Counting the bound states of the well e^(−r) + 12r e^(−2r)

In the continuum in three dimensions, H = −∇² + V(r) (ħ = 1, mass ½), with V(r) = −25(e^(−r) + 12r e^(−2r)). For E = 0, −20 and −35, limit the number N(ℓ) of levels below E with angular momentum ℓ, and the total Σ(2ℓ + 1)N(ℓ).

Limits and their constants are rounded outwards to the digits shown (lower ones down, upper ones up), before being turned into whole counts. The tables' limits and the percentages come from the printed numbers.

In t = ln r, N(ℓ) counts the levels of −d²/dt² − q below −λ², where λ = ℓ + ½ and q = r²(E − V). At E = 0, q = 25r²e^(−r) + 300r³e^(−2r), which peaks at r ≈ 1.6. As q ≤ 63.08 ≤ 8.5², only ℓ ≤ 7 can count (Hardy). Each nodal interval needs its own share of ∫q₊^p dt, where q₊ = max(q, 0) (Bargmann for p = 1, otherwise Glaser–Martin–Grosse–Thirring):
∫q₊ dt = 100, times 1/2, gives N ≤ 50.00/λ
∫q₊² dt = 3760625/864 ≈ 4352.6, times 3/16, gives N ≤ 816.2/λ³
∫q₊⁴ dt ≈ 1.2103×10⁷, times 945/8192, gives N ≤ 1397000/λ⁷
Solvable wells in t, with y ∝ r^b, give both limits. Pöschl and Teller's c + Ay/(1 + y)² has ⌈(√(A + b²/4) − 2√(λ² − c))/b − ½⌉ levels. A negative count means none. Interval arithmetic proves:
(a) Aimed at ℓ = 5, y = (r/1.5)^(3/2) allows q ≥ −69.07 + 520y/(1 + y)², so N ≥ ⌈14.710 − 4√(λ² + 69.07)/3⌉.
(b) Aimed at ℓ = 0, y = (r/1.3)^(5/2) allows q ≥ −2.17 + 228y/(1 + y)², so N ≥ ⌈5.560 − 4√(λ² + 2.17)/5⌉.
(c) Aimed at ℓ = 5, y = (r/1.5)^(5/2) allows q ≤ 4.66 + 240y/(1 + y)², so N ≤ ⌈5.717 − 4√(λ² − 4.66)/5⌉ for λ² > 4.66.
(d) Aimed at ℓ = 0, y = (r/1.4)^(5/2) allows q ≤ 0.12 + 304y/(1 + y)², so N ≤ ⌈6.493 − 4√(λ² − 0.12)/5⌉.
The table has the three integral limits that depend on λ, which are to be rounded down, and the lettered ones, which are to be rounded up. Then come the range that all the limits prove, and the true N from a validated node count.
ℓ | p=1 | p=2 | p=4 | (a) | (b) | (c) | (d) | proved | N
0 | 100 | 6530 | 179000000 | 3.60 | 4.31 | none | 6.21 | 5–7 | 6
1 | 33.4 | 242 | 81800 | 3.44 | 3.87 | none | 5.33 | 4–6 | 5
2 | 20.0 | 52.3 | 2290 | 3.13 | 3.23 | 4.71 | 4.52 | 4–5 | 4
3 | 14.3 | 19.1 | 218 | 2.68 | 2.52 | 3.52 | 3.71 | 3–4 | 4
4 | 11.2 | 8.96 | 37.4 | 2.10 | 1.77 | 2.56 | 2.91 | 3 | 3
5 | 9.10 | 4.91 | 9.18 | 1.42 | 1.004 | 1.68 | 2.11 | 2 | 2
6 | 7.70 | 2.98 | 2.85 | 0.64 | 0.22 | 0.82 | 1.31 | 1 | 1
7 | 6.67 | 1.94 | 1.05 | −0.22 | −0.56 | −0.02 | 0.50 | 0 | 0
The total, 131, is bracketed by 5 + 12 + 20 + 21 + 27 + 22 + 13 = 120 and 7 + 18 + 25 + 28 + 27 + 22 + 13 = 140. For ℓ ≤ 7, Bargmann alone allows 776, and all the integrals 554. Numerically, as λ rises from ½, N drops at λ ≈ 0.8267, 2.2877, 3.6431, 4.9309, 6.1697 and 7.3704. These have Σλ ≈ 25.2285 and Σλ³ ≈ 816.010, which are 50% and 99.98% of their Lieb–Thirring limits, 50.00 and 816.2.

At E = −20, q = 5r²(−4 + 5e^(−r) + 60r e^(−2r)), which peaks at r ≈ 1.1 and vanishes at 1.76. As q ≤ 30.17 ≤ 5.5², only ℓ ≤ 4 can count. The integrals are about 33.366, 706.66 and 454560, so N ≤ 16.69/λ, 132.5/λ³ and 52440/λ⁷.
Morse's c + A(2y − y²) has ⌈(√A − √(λ² − c))/|b| − ½⌉ levels.
(a) Aimed at ℓ = 3, y = (r/1.1)^(3/2) allows q ≥ −5.63 + 35(2y − y²), so N ≥ ⌈3.444 − 2√(λ² + 5.63)/3⌉.
(b) Aimed at ℓ = 0, y = (r/1.1)² allows q ≥ −0.34 + 30(2y − y²), so N ≥ ⌈2.238 − √(λ² + 0.34)/2⌉.
(c) Aimed at ℓ = 3, y = (r/0.99)⁴ allows q ≤ 6.43 + 108y/(1 + y)², so N ≤ ⌈2.146 − √(λ² − 6.43)/2⌉ for λ² > 6.43.
(d) Aimed at ℓ = 0, y = (r/0.91)³ allows q ≤ 0.19 + 140y/(1 + y)², so N ≤ ⌈3.476 − 2√(λ² − 0.19)/3⌉.
ℓ | p=1 | p=2 | p=4 | (a) | (b) | (c) | (d) | proved | N
0 | 33.4 | 1060 | 6720000 | 1.82 | 1.85 | none | 3.32 | 2–4 | 3
1 | 11.2 | 39.3 | 3070 | 1.57 | 1.43 | none | 2.52 | 2–3 | 2
2 | 6.68 | 8.48 | 85.92 | 1.14 | 0.95 | none | 1.84 | 2 | 2
3 | 4.77 | 3.10 | 8.16 | 0.62 | 0.46 | 0.94 | 1.17 | 1 | 1
4 | 3.71 | 1.46 | 1.41 | 0.05 | −0.04 | 0.29 | 0.50 | 1 | 1
The total, 35, is bracketed by 2 + 6 + 10 + 7 + 9 = 34 and 4 + 9 + 10 + 7 + 9 = 39.

At E = −35, q = 5r²(−7 + 5e^(−r) + 60r e^(−2r)), which peaks at r ≈ 0.87 and vanishes at 0.0396 and 1.32. As q ≤ 16.12 ≤ 4.5², only ℓ ≤ 3 can count. The integrals are about 15.8841, 179.44 and 32842, so N ≤ 7.943/λ, 33.65/λ³ and 3789/λ⁷.
(a) Aimed at ℓ = 2, y = (r/0.87)^(3/2) allows q ≥ −6.18 + 22(2y − y²), so N ≥ ⌈2.626 − 2√(λ² + 6.18)/3⌉.
(b) Aimed at ℓ = 0, y = (r/0.9)² allows q ≥ −0.53 + 16(2y − y²), so N ≥ ⌈1.500 − √(λ² + 0.53)/2⌉.
(c) Aimed at ℓ = 2, y = (r/0.8)⁴ allows q ≤ 2.44 + 60y/(1 + y)², so N ≤ ⌈1.500 − √(λ² − 2.44)/2⌉ for λ² > 2.44.
(d) Aimed at ℓ = 0, y = (r/0.8)³ allows q ≤ 0.01 + 68y/(1 + y)², so N ≤ ⌈2.294 − 2√(λ² − 0.01)/3⌉.
ℓ | p=1 | p=2 | p=4 | (a) | (b) | (c) | (d) | proved | N
0 | 15.9 | 270 | 485000 | 0.93 | 1.05 | none | 1.97 | 2 | 2
1 | 5.30 | 9.98 | 222 | 0.69 | 0.66 | none | 1.30 | 1–2 | 1
2 | 3.18 | 2.16 | 6.21 | 0.27 | 0.19 | 0.53 | 0.63 | 1 | 1
3 | 2.27 | 0.79 | 0.59 | −0.24 | −0.29 | −0.06 | −0.03 | 0 | 0
The total, 10, is bracketed by 2 + 3 + 5 = 10 and 2 + 6 + 5 = 13.